Quantum Max Cut on a graph with 7 vertices and 11 edges

On 7 qubits, hᵢⱼ = (1 − SWAPᵢⱼ)/2 projects on a singlet. Bound the top eigenvalue λ of Σ hᵢⱼ over the 11 edges 1–2, 1–4, 2–3, 2–7, 3–4, 3–6, 3–7, 4–5, 5–6, 5–7, 6–7.

Bounds are rounded outwards (lower ones down, upper ones up). Percentages come from the printed bounds, and the share of λ that the matching achieves is rounded down.

Any state's score bounds λ from below. A maximum cut, {1,3,5,7} | {2,4,6}, misses 3–7, 5–7, and scores 9/2 as a product state. Singlets on the matching 2–7, 3–6, 4–5 leave 1/4 on the other edges, and score 3 + 8/4 = 5.

From above, a star of d edges has Σh ≤ (d+1)/2, so the positive parts of 2⟨h⟩ − 1 form a fractional matching. Its dual, yᵢ + yⱼ ≥ 1 with y = 1/2 on every vertex, gives λ ≤ (11 + 3.5)/2 = 7.25.

Squares of Hermitian operators are nonnegative, and expand by h² = h and {hᵢⱼ, hᵢₖ} = (hᵢⱼ + hᵢₖ − hⱼₖ)/2.
  (3 − 2(h₁₂ + h₁₄))² = 9 − 6(h₁₂ + h₁₄) − 2h₂₄, weight 17
  (5 − 3(h₁₂ + h₂₇) − h₂₃)² = 25 − 15(h₁₂ + h₂₇) − 6h₂₃ − 1.5(h₁₃ + h₃₇) − 4.5h₁₇, weight 13
  (3 − (h₂₃ + h₃₄ + h₃₇) − 2h₃₆)² = 9 − 3(h₂₃ + h₃₄ + h₃₇) − 5h₃₆ − 0.5(h₂₄ + h₂₇ + h₄₇) − (h₂₆ + h₄₆ + h₆₇), weight 47
  (7 − 4h₁₄ − 3(h₃₄ + h₄₅))² = 49 − 28h₁₄ − 22.5(h₃₄ + h₄₅) − 6(h₁₃ + h₁₅) − 4.5h₃₅, weight 7
  (2 − (h₄₅ + h₅₆ + h₅₇))² = 4 − 2(h₄₅ + h₅₆ + h₅₇) − 0.5(h₄₆ + h₄₇ + h₆₇), weight 71
  (3 − 2(h₂₃ + h₂₇ + h₃₇))² = 9 − 6(h₂₃ + h₂₇ + h₃₇), weight 13
  (3 − 2(h₃₆ + h₃₇ + h₆₇))² = 9 − 6(h₃₆ + h₃₇ + h₆₇), weight 10
  (3 − 2(h₅₆ + h₅₇ + h₆₇))² = 9 − 6(h₅₆ + h₅₇ + h₆₇), weight 26
The weighted sum is ≥ 0, with constant 17×9 + 13×25 + 47×9 + 7×49 + 71×4 + 13×9 + 10×9 + 26×9 = 1969. Dropping non-edges, each coefficient of −h should reach 298:
  1–2: 17×6 + 13×15 = 297, short by 1
  1–4: 17×6 + 7×28 = 298
  2–3: 2×13×6 + 47×3 = 297, short by 1
  2–7: 13×15 + 47×0.5 + 13×6 = 296.5, short by 1.5
  3–4: 47×3 + 7×22.5 = 298.5
  3–6: 47×5 + 10×6 = 295, short by 3
  3–7: 13×1.5 + 47×3 + 13×6 + 10×6 = 298.5
  4–5: 7×22.5 + 71×2 = 299.5
  5–6: 71×2 + 26×6 = 298
  5–7: 71×2 + 26×6 = 298
  6–7: 47×1 + 71×0.5 + 10×6 + 26×6 = 298.5
Since h ≤ 1, λ ≤ (1969 + 6.5)/298 < 6.6292.

Diagonalization certifies 6.01081 ≤ λ ≤ 6.01082. Measured from the lower end, the stars are 21% off and these squares 10%. At level k of a hierarchy, a semidefinite program finds the best sum of squares of degree-k polynomials in Paulis or swaps:
  Pauli level 1 (21 moments): λ ≤ 8.4847, 41% off
  swap level 1 (126 moments): λ ≤ 6.1774, 2.8% off
  Pauli level 2 (126 moments): λ ≤ 6.1270, 1.9% off
  swap level 2 (231 moments, 1 s): λ ≤ 6.01082, <0.001% off

Uncertified ⟨h⟩ at swap level 1 (in brackets, the top eigenstate): 0.75 (0.82) on 1–2, 0.62 (0.52) on 1–4, 0.51 (0.55) on 2–3, 0.55 (0.43) on 2–7, 0.65 (0.68) on 3–4, 0.70 (0.68) on 3–6, 0.33 (0.31) on 3–7, 0.66 (0.67) on 4–5, 0.65 (0.77) on 5–6, 0.45 (0.37) on 5–7, 0.32 (0.20) on 6–7. The relaxation puts 7.679 on the 21 pairs within {1…7}, where a total spin ≥ 1/2 allows (7 − 1)(7 + 3)/8 = 7.5. That constraint alone gives 6.0898, closing 53% of the gap.

Total spin 7/2 scores 0. For each lower total spin S, the top eigenvalue, and its bound from swap level 1 with ⟨hS²⟩ = S(S+1)⟨h⟩ imposed:
  S = 5/2, irrep [6,1], dimension 7 − 1 = 6: 2.893; bound 2.893
  S = 3/2, irrep [5,2], dimension 21 − 7 = 14: 4.806; bound 4.890
  S = 1/2, irrep [4,3], dimension 35 − 21 = 14: 6.011; bound 6.081
Only S = 1/2 has a bound reaching λ.

By the printed squares alone, the matching achieves 5/6.6292 ≥ 75.4% of λ.